Cutting a C₁₈H₁₂ hydrocarbon with three hexagons and one octagon into fragments: lower bounds in the Hubbard model

The molecule is C₁₈H₁₂, with the SMILES C1=CC=C2C=CC=C3C=CC4=CC=CC(=C1)C4=C23. Its 18 carbons, numbered in that order, have one π orbital each, and the 21 bonds are 1–2–…–16, 17–18, 1–16, 4–18, 8–18, 11–17 and 15–17. The Hamiltonian is H = −t Σ hᵢⱼ + U Σ nᵢ↑nᵢ↓, where hᵢⱼ = Σσ (c†ᵢσ cⱼσ + h.c.) hops along a bond. Here t = 1 and U = 4, so energies are in units of t.

We bound E₀, the lowest energy of this finite lattice model with 18 π electrons, using interacting pieces of at most six atoms.

Bounds are rounded outwards (lower ones down, upper ones up), unless marked “about”. Gaps and percentages come from the printed numbers.

From above, the best determinant found, which breaks spin symmetry with |n↑ − n↓| up to 0.78, gives −9.668 and a matrix-product state of bond dimension 200 gives E₀ ≤ −11.672, with a hopping energy of −19.9. For a lower bound, put xᵢ = nᵢ − 1 and qᵢ = xᵢ²/2. Since Σxᵢ = 0, the on-site terms equal 4Σqᵢ. If H is cut into pieces, E₀ is at least the sum of their lowest eigenvalues, each taken over all electron numbers N and spins S (Anderson's bound).

Start with the stars (an atom and its neighbours). Each term is shared equally among those of the 18 pieces that contain it. Like pieces share a row.

piece | how many | N, S | energy ≥
−(1/2)(h₁₂ + h₂₃) + (4/3)(q₁ + q₂ + q₃) | 4 | 3, 1/2 | −0.7932
−(1/2)(h₁,₁₆ + h₁₅,₁₆) + (4/3)(q₁ + q₁₆) + q₁₅ | 8 | 3, 1/2 | −0.8247
−(1/2)(h₃₄ + h₄₅ + h₄,₁₈) + (4/3)(q₃ + q₅) + q₄ + q₁₈ | 4 | 4, 1 | −1.1152
−(1/2)(h₄,₁₈ + h₈,₁₈ + h₁₇,₁₈) + q₄ + q₈ + q₁₇ + q₁₈ | 2 | 4, 1 | −1.1701

So E₀ ≥ −4×0.7932 − 8×0.8247 − 4×1.1152 − 2×1.1701 = −16.5714. The pieces' ground states disagree: ⟨h₃₄⟩ is 1.02 in {3, 4, 5, 18} but 1.32 in {2, 3, 4} (the symmetry-averaged trial state has 0.68), and ⟨q₁₇⟩ is 0.089 in {4, 8, 17, 18} but 0.187 in {11, 15, 17, 18} (the trial state has 0.132). Moving a little of a term to the piece where it contributes the higher energy raises the sum.

The next table tunes the shares, then adds a free-electron piece that spans the whole graph (its minimum is −Σ|one-electron levels|), and then lets overlapping pieces trade terms Sᵢ·Sⱼ, xᵢxⱼ and longer hops that cancel in the sum. A linking piece is a bond that those rings miss, with its neighbours if that makes at most six.

pieces | how many | atoms in each | equal | tuned | free piece | trades | gap/hopping energy | seconds
bonds | 21 | 2 | −27.77 | −27.70 | −20.69 | −20.69 | 45% | 2.2
stars | 18 | 3–4 | −16.58 | −14.49 | −14.49 | −14.34 | 13% | 3.1
connected triples | 30 | 3 | −18.23 | −16.62 | −16.14 | −16.13 | 22% | 6.6
hexagons with linking pieces | 8 | 4–6 | −15.66 | −14.33 | −14.23 | −13.90 | 11% | 11
connected sets of four | 50 | 4 | −18.16 | −14.06 | −14.06 | −13.52 | 9.3% | 36
bonds with all their neighbours | 21 | 4–6 | −16.22 | −13.73 | −13.73 | −13.07 | 7.0% | 38

For the bonds with all their neighbours, the three steps remove 55%, 0% and 15% of the equal shares' gap. The connected sets of four end above the hexagons with linking pieces, although the latter have up to six atoms. Without the free piece, the tuned bonds do worse than simply dropping U, which gives about −24.79.

Here is a whole certificate on the bonds with all their neighbours, with the shares from the column “tuned” rounded. Three pieces are left with no terms. Copies are images under the twofold symmetry of H. A piece's slack is its mean in the symmetry-averaged trial state less its bound.

piece | copies | N, S | energy ≥ | slack
−0.4h₁₂ − 0.7h₂₃ − 0.2h₃₄ + 0.5q₁ + 2.5q₂ + 2.05q₃ − 0.15q₄ | 2 | 4, 0 | −0.928 | 0.133
−0.2h₁₂ − 0.1(h₁,₁₆ + h₂₃) + 0.8(q₁ + q₂) + 0.1(q₃ + q₁₆) | 1 | 4, 0 | −0.250 | 0.039
−0.2(h₁,₁₆ + h₁₅,₁₇) − 0.3h₁₄,₁₅ − 0.45h₁₅,₁₆ + 0.2q₁ + 0.35q₁₄ + 1.65q₁₅ + 1.6q₁₆ − 0.05q₁₇ | 2 | 4, 0 or 6, 0 | −0.742 | 0.126
−0.2(h₃₄ + h₄,₁₈) − 0.35h₄₅ − 0.15h₅₆ + 0.15q₃ + 1.35q₄ + 1.25q₅ + 0.05(q₆ + q₁₈) | 2 | 5, 1/2 | −0.583 | 0.093
−0.15(h₃₄ + h₁₇,₁₈) − 0.2h₄₅ − 0.3h₄,₁₈ − 0.1h₈,₁₈ + 0.1q₃ + 1.2q₄ + 0.25q₅ + 0.05q₁₇ + 1.1q₁₈ | 2 | 6, 0 | −0.548 | 0.107
−0.15h₄₅ − 0.35h₅₆ − 0.25h₆₇ − 0.1q₄ + 1.3(q₅ + q₆) + 0.4q₇ | 2 | 4, 0 | −0.526 | 0.061
−0.1h₄,₁₈ − 0.2h₇₈ − 0.15(h₈₉ + h₁₇,₁₈) − 0.3h₈,₁₈ + 0.2q₇ + 1.1q₈ + 0.05(q₉ + q₁₇) + 1.05q₁₈ | 2 | 6, 0 | −0.580 | 0.105
−0.2(h₄,₁₈ + h₈,₁₈ + h₁₁,₁₇ + h₁₅,₁₇) − 0.4h₁₇,₁₈ + 0.05(q₄ + q₈ + q₁₁ + q₁₅) + 1.85(q₁₇ + q₁₈) | 1 | 6, 0 | −0.679 | 0.155
−0.5h₅₆ − 0.75h₆₇ − 0.25h₇₈ + 0.85q₅ + 2.65q₆ + 2.7q₇ − 0.25q₈ | 2 | 3, 1/2 or 5, 1/2 | −1.038 | 0.127
−0.55h₇₈ − 0.85h₈₉ − 0.4h₈,₁₈ − 0.5h₉,₁₀ + 0.7q₇ + 3.1q₈ + 3.35q₉ + 0.6q₁₀ − 0.1q₁₈ | 2 | 5, 1/2 | −1.489 | 0.213

So E₀ ≥ −2×0.928 − 0.250 − 2×0.742 − 2×0.583 − 2×0.548 − 2×0.526 − 2×0.580 − 0.679 − 2×1.038 − 2×1.489 = −13.797. The slacks of all copies add up to 2.124, which is this certificate's gap up to rounding, and 20% of that lies in the piece on {7, 8, 9, 10, 18} and its image. The best entry in the table of all the cuts gives −13.07 ≤ E₀ ≤ −11.672.